Four strictly correlated electrons in a power-law dot with a power-law core

In the continuous plane, four electrons have a density ρ that is the sum of a part ∝ (1 + r²/4)⁻⁴, holding 2, and a part ∝ (1 + r²/100)⁻⁵, holding 2. Pairs at distance d repel with w = 1/d. V is the least mean repulsion of any plan, a joint distribution of the 4 positions with density ρ.

Bounds on V are rounded outwards (lower ones down, upper ones up), and percentages come from the printed numbers unless stated otherwise.

A first bound uses only ∫r²ρ = 2·2 + 2·(100/3) = 212/3. As Σ_{i<j} d² = 4Σ|r_i|² − |Σr_i|², the mean d² of the 6 pairs is at most (2/3)·(212/3) ≈ 47.1, and since w is falling and convex in d², V is at least 6 times w at that d²: V ≥ 0.87.

Upper bounds. The mean number N(r) within r is 1, 2, … at r = 0.961, 1.94, 4.38. Cut ρ into 1600 thin annuli of equal weight, deal them into 400 equally likely configurations, optimize each one's angles and rotate it at random. Placing electrons at N(r) = t, 1 + t, 2 + t, … for 0 < t < 1 gives V ≤ 1.59204, the zigzag t, 2 − t, 2 + t, 4 − t gives 1.53208, and annealing the deal gives 1.52921 (3 s).

Lower bounds. Suppose w ≥ g = u(r) + u(r′) + Σ_{l≤L} K_l(r, r′) cos lθ at all radii and mutual angles θ, where each kernel K_l is positive semidefinite. Summed over all pairs and self-pairs, its term is a sum of squared multipole moments, which average at least those of ρ (zero for l > 0). So V ≥ 3∫ρu + ½∬ρρK₀ − ½Σ∫ρK_l(r, r). A semidefinite program finds g in 18 radial splines, and interval arithmetic checks it everywhere, lowering it slightly where needed. Gaps to the best plan are relative to its repulsion:
L | unknowns | V ≥ | gap | time | g at r = r′ = 1.9
0 | 171 | 1.39118 | 9.0% | 5 s | 0.263
1 | 342 | 1.52747 | 0.11% | 7 s | 0.356 + 0.104 cos θ
2 | 513 | 1.52755 | 0.11% | 10 s | 0.356 + 0.104 cos θ + 0.001 cos 2θ
3 | 684 | 1.52759 | 0.11% | 8 s | 0.356 + 0.105 cos θ + 0.001 cos 2θ
Terms of g under 0.0005 in size are left out.

So 1.52759 ≤ V ≤ 1.52921. What follows is uncertified. In the best plan, multipole fluctuations account for 35% of the unrounded gap (l = 0) and 17% (l = 1). The rest is any other l, w − g on the plan's pairs, and discretization.

The bound's derivative approximates the Kantorovich potential v = δV/δρ; a trap −v would balance the repulsion. The last three columns are averages over the best plan, for an electron at r and for the count within r:
r | N(r) | ρ | v − v(8.8) | r² × outward force | distance to nearest neighbour | count's variance
0.37 | 0.20 | 0.44 | 1.20 | 0.03 | 2.1 | 0.16
0.68 | 0.60 | 0.33 | 1.12 | 0.14 | 1.9 | 0.24
0.96 | 1.00 | 0.23 | 1.03 | 0.31 | 1.9 | 0.09
1.3 | 1.43 | 0.14 | 0.912 | 0.57 | 1.9 | 0.25
1.7 | 1.82 | 0.076 | 0.783 | 0.90 | 2.1 | 0.34
2.3 | 2.21 | 0.036 | 0.619 | 1.30 | 2.4 | 0.21
3.2 | 2.60 | 0.019 | 0.435 | 1.72 | 3.3 | 0.24
4.4 | 3.00 | 0.011 | 0.272 | 2.09 | 4.4 | 0.06
5.9 | 3.39 | 0.0058 | 0.141 | 2.37 | 5.7 | 0.24
8.8 | 3.80 | 0.0015 | 0 | 2.65 | 8.5 | 0.16

How closely the rounded series for g follow w at r = r′ = 1.9:
θ | w | L = 1 | L = 2 | L = 3
15° | 2.016 | 0.456 | 0.457 | 0.458
30° | 1.017 | 0.446 | 0.447 | 0.447
45° | 0.688 | 0.430 | 0.430 | 0.430
60° | 0.526 | 0.408 | 0.408 | 0.408
75° | 0.432 | 0.383 | 0.382 | 0.382
90° | 0.372 | 0.356 | 0.355 | 0.355
105° | 0.332 | 0.329 | 0.328 | 0.328
120° | 0.304 | 0.304 | 0.304 | 0.303
150° | 0.272 | 0.266 | 0.266 | 0.266
180° | 0.263 | 0.252 | 0.253 | 0.252

Each program's dual is a relaxed pair distribution. In any plan 4 + 2⟨Σ_{i<j} cos lθ⟩ is a mean square, but these distributions need to keep it nonnegative only for l ≤ L:
l | L = 1 | L = 2 | L = 3 | plan
1 | 0.6 | 0.6 | 0.6 | 0.6
2 | 0.1 | 0.3 | 0.3 | 0.4
3 | 7 | 6 | 7 | 7
4 | 7 | 4 | 5 | 6
5 | 4 | 3 | 4 | 2.2
6 | 4 | 4 | 2.6 | 6

Some of the plan's configurations, as radii and angles from the outermost, with their repulsion before rounding:
6.7 at 0°, 2.3 at 120°, 2.0 at 245°, 0.26 at 11°: repulsion 1.54
6.1 at 0°, 3.1 at 140°, 1.5 at 255°, 0.46 at 53°: repulsion 1.53
9.9 at 0°, 1.8 at 123°, 1.8 at 239°, 0.61 at 2°: repulsion 1.54
7.1 at 0°, 3.2 at 165°, 1.1 at 270°, 0.75 at 69°: repulsion 1.50
8.5 at 0°, 2.8 at 174°, 1.0 at 280°, 0.89 at 72°: repulsion 1.49